Weighted clusters for the spin-1/2 J–Q model on the diamond-decorated Union Jack lattice, J = (1, 0.3, 0.6, 0.3, 0.4), Q = 0.5

Spins 1/2 sit on the infinite Union Jack lattice with every bond replaced by a bonded pair of sites, each joined to both its ends. Its 2D cell has 14 sites (A, B, C1 to C4, D1 to D8), and C1(0,1) is C1 shifted by (0,1) cells. Each cell's 30 bonds form five symmetry classes:
class 1, J₁ = 1: A–C1, A–C1(0,1), A–C2, A–C2(1,0), A–C3, A–C3(1,0), A–C4, A–C4(0,1) (making a connected net)
class 2, J₂ = 0.3: C1–C4, C2–C3 (making dimers)
class 3, J₃ = 0.6: A–D1, A–D2, A–D3, A–D4, A–D5, A–D6(1,1), A–D7(1,1), A–D8 (making eight-arm stars)
class 4, J₄ = 0.3: B–D1(0,−1), B–D2(0,−1), B–D3(−1,0), B–D4(−1,0), B–D5, B–D6, B–D7, B–D8 (making eight-arm stars)
class 5, J₅ = 0.4: D1–D2, D3–D4, D5–D8, D6–D7 (making dimers)
H = Σ J Sᵢ·Sⱼ − Q Σ R counts each bond once, with Q = 0.5 and ħ = 1. Each cell has a term R on the rings A–D1–B(0,1)–D2, A–D3–B(1,0)–D4, A–D5–B–D8 and A–D6(1,1)–B(1,1)–D7(1,1). On a ring 1–2–3–4, R = Π₁₂Π₃₄ + Π₁₄Π₂₃, with the singlet projector Πᵢⱼ = 1/4 − Sᵢ·Sⱼ. Bound the ground-state energy per site, e.

Bounds are rounded outwards (lower ones down, upper ones up). Unless stated otherwise, gaps and percentages come from the printed numbers.

Let c₁, c₂, c₃, c₄, c₅ be the means of ⟨S·S⟩ over each class and r that of ⟨R⟩ over the rings. Then e = (4/7)c₁ + (3/70)c₂ + (12/35)c₃ + (6/35)c₄ + (4/35)c₅ − (1/7)r. One bond has S·S = −3/4, 1/4 at total spin 0, 1, with levels −0.75, 0.25 in class 1; −0.225, 0.075 in classes 2 and 4; −0.45, 0.15 in class 3; −0.3, 0.1 in class 5. R lies between 0 and 3/2. Term by term, e ≥ −(6/7) × 0.75 − (5/7) × 0.225 − (4/7) × 0.45 − (2/7) × 0.3 > −1.1465.

Any state bounds e from above. These repeat a unit along the given cell vectors, perhaps with commuting or disjoint gates on top, so that interval arithmetic can evaluate them on the infinite lattice.
optimized unit | repeated by | e ≤
14 unentangled spins | (1,0) (0,1) | −0.3035
one 14-site cluster | (1,0) (0,1) | −0.3325
one 14-site cluster joined by two 4-site gates | (1,0) (0,1) | −0.3470

For Anderson's cluster bound, spread one cell's total couplings, 8 for c₁, 0.6 for c₂, 4.8 for c₃, 2.4 for c₄, 1.6 for c₅ and −2 for r, over the matching terms in a cluster, to make an operator W. Averaged over its symmetry copies, ⟨W⟩ = 14e in the ground state, so e ≥ λ/14 for its lowest eigenvalue λ. The weights can be tuned, and other terms added with weights that cancel over equivalent places, since neither changes that average. These are five of 32 clusters tried with tuned weights, each the best trade-off of bound and simplicity in its size range, except IV, picked as a weaker contrast:
I, a triangle with five of its 15 neighbours: A, D1, D2, B(0,1), C1(0,1), C4(0,1), C2, D5
II, a triangle with three of its seven neighbours and four further sites: D1, D2, B(0,1), A, D3(−1,1), D4(−1,1), C1, C4, C2(1,0), C3(1,0)
III, a class-5 bond with its two neighbours and nine further sites: D1, D2, A, B(0,1), D3, D4, B(1,0), D3(−1,1), D4(−1,1), C2, C3, C1(0,1), C4(0,1)
IV, a hexagon with seven of its 31 neighbours: A, C1, A(0,−1), D1(0,−1), B, D8, C4, D5, D2(0,−1), D7, D3(−1,0), D6, D4(−1,0)
V, a triangle with its seven neighbours and six further sites: D1, D2, B(0,1), A, D3(−1,1), D4(−1,1), D3, D4, D5(0,1), D6(0,1), D7(0,1), D8(0,1), C2, C3, C1(0,1), C4(0,1)

The table has certified lower bounds on e, with the number of free weights in brackets. The gap is from a row's best bound to the best trial state's energy, relative to 0.3291, that state's depth below the infinite-temperature energy −1/56.
cluster | sites | bonds by class | equal weights | tuned weights | added pair terms | added four-site terms | gap | seconds
I | 8 | 3+1+3+2+1 | −0.4907 | −0.4855 (5) | −0.4783 (12) | −0.4781 (58) | 40% | 0.5
II | 10 | 4+2+2+4+2 | −0.5185 | −0.4573 (2) | none free | −0.4545 (5) | 33% | 0.3
III | 13 | 4+2+4+6+3 | −0.4575 | −0.4152 (6) | −0.4141 (8) | not run | 20% | 0.8
IV | 13 | 4+1+4+8+4 | −0.5103 | −0.4606 (2) | −0.4565 (7) | not run | 33% | 0.7
V | 16 | 4+2+4+8+5 | −0.4731 | −0.3996 (6) | −0.3972 (14) | not run | 15% | 23
On V, tuned weights close 58% of the gap from −0.4731 and added pair terms 1.9%. The 10 sites of II beat the 13 of IV by 0.002.

Number the sites of V from 1 to 16. Each row's terms share its weight evenly.
for | terms | equal weight | mean in a ground state of that W | tuned weight
c₁ | 4–13, 4–14, 4–15, 4–16 | 8 | −0.282 | 8
c₂ | 13–14, 15–16 | 0.6 | 0.250 | 0.6
c₃ | 1–4, 2–4 | 2.4 | −0.352 | 1.1
c₃ | 4–7, 4–8 | 2.4 | −0.232 | 3.7
c₄ | 1–3, 2–3 | 0.6 | −0.496 | −1.15
c₄ | 3–5, 3–6 | 0.6 | 0.000 | 1.18
c₄ | 3–9, 3–10, 3–11, 3–12 | 1.2 | 0.000 | 2.37
c₅ | 1–2 | 0.32 | 0.250 | 0.49
c₅ | 5–6 | 0.32 | −0.750 | −0.26
c₅ | 7–8 | 0.32 | 0.250 | 0.84
c₅ | 9–12, 10–11 | 0.64 | −0.750 | 0.53
r | 4–1–3–2 | −2 | 1.129 | −2
Equal weights let c₅ be −0.750 on 9–12 but 0.250 on the equivalent 7–8. Tuning gives these two terms the weights 0.27 and 0.84, and both means become 0.250 in a mixture of the tuned W's lowest states. For total Sᶻ = 4, 5, 6, 7, 8, W's lowest levels are −5.5941, −5.5941, −5.5941, −2.9711, 4.3500, and no other sector goes below the least of them. With these rounded weights, interval Cholesky factorization proves W ≥ −5.5941, so e ≥ −0.3996.

That optimum still tells apart operators that the lattice makes equivalent. Added terms equalize the sets (a), (b) and (c) in turn, each the best of up to four tried, using three of the eight further free weights.
set | added terms | mean just before its turn | weight
(a) | S·S on 1–9, 1–10, 2–11, 2–12 | 0.238 | −1.23
(a) | S·S on 5–9, 5–10, 6–11, 6–12 | 0.250 | 1.23
(b) | S·S on 1–5, 2–6 | 0.231 | −0.71
(b) | S·S on 9–10, 11–12 | 0.250 | 0.71
(c) | S·S on 1–14, 1–15, 2–13, 2–16 | 0.239 | 1.34
(c) | S·S on 9–16, 10–13, 11–14, 12–15 | 0.231 | −1.34
The twelve earlier weights are now 8, 0.6, 1.21, 3.59, −1.3, 1.18, 2.52, 0.59, 0.02, 0.85, 0.14, −2. With this rounding, W ≥ −5.5720, so e ≥ −0.3980, a gain of 0.0016. With unrounded weights, the three steps bring 39%, 40% and 21% of the gain. The table's −0.3972 comes from a separate certificate, with all 14 free weights tuned to seven decimals.

The best lower bound is the table's entry for V with added pair terms, whose certificate isn't printed. So −0.3972 ≤ e ≤ −0.3470, which is 0.0435 to 0.0937 below the unentangled state's −0.3035.
uncertified mean | optimum of cluster V | best trial state | difference × coefficient in e
c₁ | −0.3110 | −0.2756 | 0.0202
c₂ | 0.2500 | 0.2490 | −0.00004
c₃ | −0.3003 | −0.2763 | 0.0082
c₄ | −0.3021 | −0.2888 | 0.0023
c₅ | 0.2500 | 0.2480 | −0.0002
r | 0.7278 | 0.5904 | 0.0196
The last column adds up to 0.0501, which differs from cluster V's gap of 0.0502 owing to rounding.

Retuning cluster III, without added terms, at other values of Q gives these bounds, beside some of its uncertified means:
Q | e ≥ | r
−0.1 | −0.2948 | 0.43
0.1 | −0.3308 | 0.69
0.3 | −0.3718 | 0.74
0.7 | −0.4605 | 0.81
0.9 | −0.5073 | 0.83
1.3 | −0.6041 | 0.86
Used as a trial state at another Q, the original ground state has energy e + (−(2/7)r)(Q − 0.5), which can't be below that row's bound. Since e ≤ −0.3470, Q = 1.3 gives r ≤ (−0.6041 + 0.3470)/(−8/35) ≤ 1.125 and Q = −0.1 gives r ≥ (−0.2948 + 0.3470)/(6/35) ≥ 0.304.